A particle in a convex hexagon

The vertices are A(5, 0), B(9, 1), C(8, 4), D(5, 5), E(1, 3) and F(0, 1). Bound the lowest eigenvalue λ of the continuum −∇² with hard walls.

Bounds are rounded outwards (lower ones down, upper ones up), and mean energies are rounded up. Gaps and errors come from the printed bounds.

Each side has a linear function d that vanishes on it, and a point's distance from it is d/|∇d|.

side | function | length | value at (5, 5/2) | length/distance
AB | d₁ = 4y + 5 − x | √17 | 10 | 17/10
BC | d₂ = 28 − 3x − y | √10 | 21/2 | 20/21
CD | d₃ = 20 − x − 3y | √10 | 15/2 | 4/3
DE | d₄ = x + 5 − 2y | 2√5 | 5 | 2
EF | d₅ = 2x + 1 − y | √5 | 17/2 | 10/17
FA | d₆ = x + 5y − 5 | √26 | 25/2 | 52/25

The area is S = 29.5, the perimeter P = 22.255, and the last column adds up to Q = 8.6539. As 5d₁ + 2d₃ + 7d₄ = 100, the inradius is R ≤ 100/(5√17 + 2√10 + 7√5) ≤ 2.348. With j = 2.4048255… the first zero of J₀, the classical inequalities for convex regions give:

name | inequality | bound
Hersch | λ ≥ (π/2R)² | 0.4475
Makai | λ ≥ (πP/4S)² | 0.3510
Faber–Krahn | λ ≥ πj²/S | 0.6158
Pólya–Szegő | λ ≤ j²Q/2S | 0.8483
Pólya | λ ≤ (πP/2S)² | 1.405

Next, |∇ψ|² = (1/13)(2∂xψ + 3∂yψ)² + (1/13)(3∂xψ − 2∂yψ)². The longest chords in these directions are (25/17)×(2, 3) (between D and (35/17, 10/17)) and (12/7)×(3, −2) (between B and (27/7, 31/7)). On a chord t×v, the squared derivative along v costs at least π²/t², so λ ≥ π²(289/8125 + 49/1872) ≥ 0.6093.

Barta's bound is the infimum of −∇²φ/φ for a positive φ. With φ = d₁^0.5 d₂^0.8 d₃^0.3 d₄^0.7 d₅^0.4 d₆^0.5 that ratio is

4.25/d₁² + 1.6/d₂² + 2.1/d₃² + 1.05/d₄² + 1.2/d₅² + 6.5/d₆² + 0.8/(d₁d₂) + 3.3/(d₁d₃) + 6.3/(d₁d₄) + 2.4/(d₁d₅) − 9.5/(d₁d₆) − 2.88/(d₂d₃) + 1.12/(d₂d₄) + 3.2/(d₂d₅) + 6.4/(d₂d₆) − 2.1/(d₃d₄) − 0.24/(d₃d₅) + 4.8/(d₃d₆) − 2.24/(d₄d₅) + 6.3/(d₄d₆) + 1.2/(d₅d₆).

Exact Bernstein coefficients on 15 triangles show it to be at least 0.434. At (5.4, 2.8), where d = (10.8, 9, 6.2, 4.8, 9, 14.4), it is 0.4359. This bound is below Faber–Krahn's.

Crouzeix–Raviart elements prove λ₂ ≥ 1.41, so Temple's bound is mean − variance/(1.41 − mean). The trial states are d₁d₂d₃d₄d₅d₆ times a polynomial. The mean energy and variance below belong to the polynomial that is best for Temple, and Rayleigh's upper bound has its own.

degree | terms | mean | variance | Temple | Rayleigh | gap/Rayleigh | time
0 | 1 | 0.8047 | 0.37234 | 0.1895 | 0.8047 | 76% | 8 ms
1 | 3 | 0.7915 | 0.32135 | 0.2719 | 0.7893 | 66% | 10 ms
2 | 6 | 0.7690 | 0.22962 | 0.4107 | 0.7603 | 46% | 10 ms
4 | 15 | 0.7644 | 0.1695 | 0.5018 | 0.7532 | 33% | 20 ms
6 | 28 | 0.7640 | 0.133 | 0.5581 | 0.7511 | 26% | 30 ms
8 | 45 | 0.7628 | 0.109 | 0.5943 | 0.75040 | 21% | 60 ms

Lehmann–Goerisch with 721 quintic finite-element functions gives 0.7497190 ≤ λ ≤ 0.7497208. Measured from the latter, Temple's error at degree 8 is about 230 times Rayleigh's. At A, with 154.7°, ψ grows as r^1.16, but these polynomials as r².